Density-matrix bounds for phosphine (PH₃) as the orbital space grows

The model geometry is C3v, with these bond lengths in Å: each P–H 1.43. Angle: H1–P–H2 93°. H(M) is the Coulomb Hamiltonian of 8 electrons in the 4 highest filled orbitals of restricted Hartree–Fock/cc-pVDZ and the first M − 4 of their MP2 natural virtual orbitals, with 5 inner orbitals (4 a′, 1 a″) kept full. This finite model is defined by its integrals in double precision, and its lower bounds say nothing about the continuum.

Orbitals (Cs labels; main atomic weights; outer means beyond the valence shells):
1 (a′): σ(P–H); P 3s 59%, H 1s 34%
2 (a′): σ(P–H1); P 3p 45%, H1 1s 35%
3 (a″): σ(P–H2, P–H3); H2/H3 1s 53%, P 3p 45%
4 (a′): on P; P 3p 73%, P 3s 16%
5 (a′): σ*(P–H1); P 3p 52%, H1 1s 27%
6 (a″): σ*(P–H2, P–H3); P 3p 52%, H2/H3 1s 41%
7 (a′): σ*(P–H); H 1s 52%, P 3p 23%
8 (a′), 9 (a′), 10 (a″): outer P d
11 (a′), 12 (a″): outer

E(M) is its lowest singlet eigenvalue, in millihartree (mEh) from the Hartree–Fock determinant Φ, at −342.4702 hartree. How tight are the lower bounds at M = 6, 7, 8, 10 and 12, and does a bound for one space hold in the next?

Energy bounds are rounded outwards (lower ones down, upper ones up), and the tabulated MP2, CCSD and CCSD(T) energies towards E. The gaps and percentages that follow come from the printed numbers.

⟨H⟩ is linear in the one- and two-electron density matrices (the moments), so its minimum under conditions that every state obeys is a lower bound, here certified in interval arithmetic. The minimizing moments are called the optimum. With annihilators a, occupations n = a†a and their total N, ⟨B†B⟩ ≥ 0 for any linear combination B of monomials aa (D), a†a† (Q) or a†a (G). For aaa (T1) or a†aa (T2), the three-electron terms cancel in ⟨B†B + BB†⟩ ≥ 0. The moments are spin-invariant, and obey the sum rules ⟨X(N − 8)⟩ = ⟨XS_z⟩ = 0 for X = 1 or a†a.

The MP2 occupations of orbitals 5 to 12 are 0.022, 0.022, 0.012, 0.011, 0.0091, 0.0091, 0.0068, 0.0068. Full CI gives the trial states Ψ, which are numerically exact.
M | determinants | totally symmetric singlet functions | distinct moments | E ≤
6 | C(6,4)² = 225 | 57 | 204 | −27.8433
7 | C(7,4)² = 1,225 | 260 | 365 | −45.8926
8 | C(8,4)² = 4,900 | 924 | 616 | −59.587
10 | C(10,4)² = 44,100 | 7,028 | 1,391 | −88.11
12 | C(12,4)² = 245,025 | 35,585 | 2,778 | −109.4

Lower bounds, each with its gap over the correlation energy −E(M) and its seconds (– was not run):
M | DQ | DQG | DQG+T1 | DQG+T1+T2
6 | −45.92 (65%, 0.08) | −29.317 (5.3%, 0.2) | −28.283 (1.6%, 0.3) | −27.8494 (0.022%, 0.8)
7 | −95.0 (107%, 0.1) | −52.96 (15%, 0.2) | −48.40 (5.5%, 0.4) | −45.9675 (0.16%, 2.3)
8 | −217.0 (264%, 0.3) | −75.75 (27%, 0.4) | −64.73 (8.6%, 1.0) | −59.813 (0.38%, 7.8)
10 | −497 (464%, 2.1) | −122.6 (39%, 3.1) | −101.51 (15%, 5.8) | –
12 | −711 (550%, 11) | −146.5 (34%, 15) | −131.0 (20%, 37) | –

At M = 6 (moments are uncertified), the DQG optimum violates T1, for example on orbitals 2 [σ(P–H1)], 3 [σ(P–H2, P–H3)], 4 [on P], 5 [σ*(P–H1)] and 6 [σ*(P–H2, P–H3)]. Take B₁ = a₄↑a₃↓a₃↑, B₂ = a₄↑a₂↓a₂↑, B₃ = a₅↓a₅↑a₄↑ and B₄ = a₆↓a₆↑a₄↑ (braces are anticommutators).
rounded mean of | Ψ | DQG
{B₁†, B₁} = n₃↑n₃↓n₄↑ + (1−n₃↑)(1−n₃↓)(1−n₄↑) = 1 − n₃↑ − n₃↓ − n₄↑ + n₃↑n₃↓ + n₃↑n₄↑ + n₃↓n₄↑ | 0.9808 | 0.9814
{B₂†, B₂} = n₂↑n₂↓n₄↑ + (1−n₂↑)(1−n₂↓)(1−n₄↑) | 0.9808 | 0.9814
{B₃†, B₃} = n₄↑n₅↑n₅↓ + (1−n₄↑)(1−n₅↑)(1−n₅↓) | 0.0107 | 0.0099
{B₄†, B₄} = n₄↑n₆↑n₆↓ + (1−n₄↑)(1−n₆↑)(1−n₆↓) | 0.0107 | 0.0099
{B₁†, B₂} = [n₄↑ + (1−n₄↑)]a†₃↑a†₃↓a₂↓a₂↑ = a†₃↑a†₃↓a₂↓a₂↑ | 0.0021 | 0.0015
{B₁†, B₃} = [n₄↑ + (1−n₄↑)]a†₃↑a†₃↓a₅↓a₅↑ = a†₃↑a†₃↓a₅↓a₅↑ | −0.0171 | −0.0115
{B₁†, B₄} = [n₄↑ + (1−n₄↑)]a†₃↑a†₃↓a₆↓a₆↑ = a†₃↑a†₃↓a₆↓a₆↑ | −0.0625 | −0.0706
{B₂†, B₃} = [n₄↑ + (1−n₄↑)]a†₂↑a†₂↓a₅↓a₅↑ = a†₂↑a†₂↓a₅↓a₅↑ | −0.0625 | −0.0706
{B₂†, B₄} = [n₄↑ + (1−n₄↑)]a†₂↑a†₂↓a₆↓a₆↑ = a†₂↑a†₂↓a₆↓a₆↑ | −0.0171 | −0.0115
{B₃†, B₄} = [n₄↑ + (1−n₄↑)]a†₅↑a†₅↓a₆↓a₆↑ = a†₅↑a†₅↓a₆↓a₆↑ | 0.0067 | 0.0071
For B = B₁ − B₂ − 13B₃ + 13B₄, the last column gives ⟨B†B + BB†⟩ = 0.9814 + 0.9814 + 169×0.0099 + 169×0.0099 − 2×0.0015 + 26×0.0115 − 26×0.0706 − 26×0.0706 + 26×0.0115 − 338×0.0071 = −0.1670, against 0.9486 in Ψ. Alone, this 4×4 block gives E ≥ −29.304, closing 0.9% of the gap.

At M = 6, the DQG optimum violates T2, for example on orbitals 2 [σ(P–H1)], 3 [σ(P–H2, P–H3)] and 4 [on P]. Take B₁ = a†₄↓a₃↑a₂↑, B₂ = a†₂↓a₄↑a₃↑ and B₃ = a†₃↓a₄↑a₂↑.
rounded mean of | Ψ | DQG
{B₁†, B₁} = n₂↑n₃↑(1−n₄↓) + (1−n₂↑)(1−n₃↑)n₄↓ = n₄↓ + n₂↑n₃↑ − n₂↑n₄↓ − n₃↑n₄↓ | 0.0100 | 0.0092
{B₂†, B₂} = (1−n₂↓)n₃↑n₄↑ + n₂↓(1−n₃↑)(1−n₄↑) | 0.0043 | 0.0054
{B₃†, B₃} = n₂↑(1−n₃↓)n₄↑ + (1−n₂↑)n₃↓(1−n₄↑) | 0.0043 | 0.0054
{B₁†, B₂} = [n₃↑ + (1−n₃↑)]a†₂↑a†₂↓a₄↓a₄↑ = a†₂↑a†₂↓a₄↓a₄↑ | 0.0055 | 0.0062
{B₁†, B₃} = −[n₂↑ + (1−n₂↑)]a†₃↑a†₃↓a₄↓a₄↑ = −a†₃↑a†₃↓a₄↓a₄↑ | −0.0055 | −0.0062
{B₂†, B₃} = −[n₄↑ + (1−n₄↑)]a†₃↑a†₃↓a₂↓a₂↑ = −a†₃↑a†₃↓a₂↓a₂↑ | −0.0021 | −0.0015
For B = B₁ − B₂ + B₃, the last column gives ⟨B†B + BB†⟩ = 0.0092 + 0.0054 + 0.0054 − 2×0.0062 − 2×0.0062 + 2×0.0015 = −0.0018, against 0.0008 in Ψ. Alone, this 3×3 block gives E ≥ −29.184, closing 9.0% of the gap.

At M = 7, the DQG optimum violates T1, for example on orbitals 1 [σ(P–H)], 4 [on P], 5 [σ*(P–H1)] and 6 [σ*(P–H2, P–H3)]. Take B₁ = a₆↑a₅↑a₁↓ and B₂ = a₆↑a₅↑a₄↓.
rounded mean of | Ψ | DQG
{B₁†, B₁} = n₁↓n₅↑n₆↑ + (1−n₁↓)(1−n₅↑)(1−n₆↑) = 1 − n₁↓ − n₅↑ − n₆↑ + n₁↓n₅↑ + n₁↓n₆↑ + n₅↑n₆↑ | 0.0024 | 0.0060
{B₂†, B₂} = n₄↓n₅↑n₆↑ + (1−n₄↓)(1−n₅↑)(1−n₆↑) | 0.0020 | 0.0021
{B₁†, B₂} = [n₅↑n₆↑ − (1−n₅↑)(1−n₆↑)]a†₁↓a₄↓ = −(1 − n₅↑ − n₆↑)a†₁↓a₄↓ | 0.0019 | 0.0054
In the last column the cross term's size exceeds the Cauchy–Schwarz limit √(0.0060×0.0021) = 0.0035. For B = B₁ − B₂, ⟨B†B + BB†⟩ = 0.0060 + 0.0021 − 2×0.0054 = −0.0027, against 0.0006 in Ψ. Alone, this 2×2 block gives E ≥ −52.91, closing 0.7% of the gap.

At M = 7, the DQG optimum violates T2, for example on orbitals 1 [σ(P–H)], 4 [on P] and 7 [σ*(P–H)]. Take B₁ = a†₁↓a₇↑a₁↑ and B₂ = a†₄↓a₇↑a₁↑.
rounded mean of | Ψ | DQG
{B₁†, B₁} = n₁↑(1−n₁↓)n₇↑ + (1−n₁↑)n₁↓(1−n₇↑) = n₁↓ − n₁↑n₁↓ + n₁↑n₇↑ − n₁↓n₇↑ | 0.0024 | 0.0014
{B₂†, B₂} = n₁↑(1−n₄↓)n₇↑ + (1−n₁↑)n₄↓(1−n₇↑) | 0.0027 | 0.0009
{B₁†, B₂} = −[n₁↑n₇↑ − (1−n₁↑)(1−n₇↑)]a†₄↓a₁↓ = (1 − n₁↑ − n₇↑)a†₄↓a₁↓ | 0.0018 | 0.0023
In the last column the cross term's size exceeds the Cauchy–Schwarz limit √(0.0014×0.0009) = 0.0011. For B = B₁ − B₂, ⟨B†B + BB†⟩ = 0.0014 + 0.0009 − 2×0.0023 = −0.0023, against 0.0015 in Ψ. Alone, this 2×2 block gives E ≥ −52.87, closing 1.3% of the gap.

The best bounds enclose the fall in E at each step. The last two columns name the first trial state that lies below the smaller space's lower bound.
step | at least | at most | undercuts DQG | undercuts DQ
6 → 7 | −27.8494 − (−45.8926) = 18.0432 | −27.8433 − (−45.9675) = 18.1242 | M = 7 | M = 8
7 → 8 | −45.9675 − (−59.587) = 13.6195 | −45.8926 − (−59.813) = 13.9204 | M = 8 | M = 12
8 → 10 | −59.813 − (−88.11) = 28.297 | −59.587 − (−101.51) = 41.923 | M = 10 | none here
10 → 12 | −101.51 − (−109.4) = 7.89 | −88.11 − (−131.0) = 42.89 | none here | none here
So a bound does not carry over: the best one for M = 6, 7, 8 or 10 is provably false in the next space.

Floating-point approximations, and the side of E(M) on which the bounds put them:
M | MP2 | CCSD | CCSD(T)
6 | −19.3 above | −27.774 above | −27.818 above
7 | −30.7 above | −45.695 above | −45.830 above
8 | −43.0 above | −59.00 above | −59.420 above
10 | −68.4 above | −86.53 above | −87.75 above
12 | −86.5 above | −107.8 above | −109.1 above
With all 24 virtual orbitals, MP2 gives −135.0.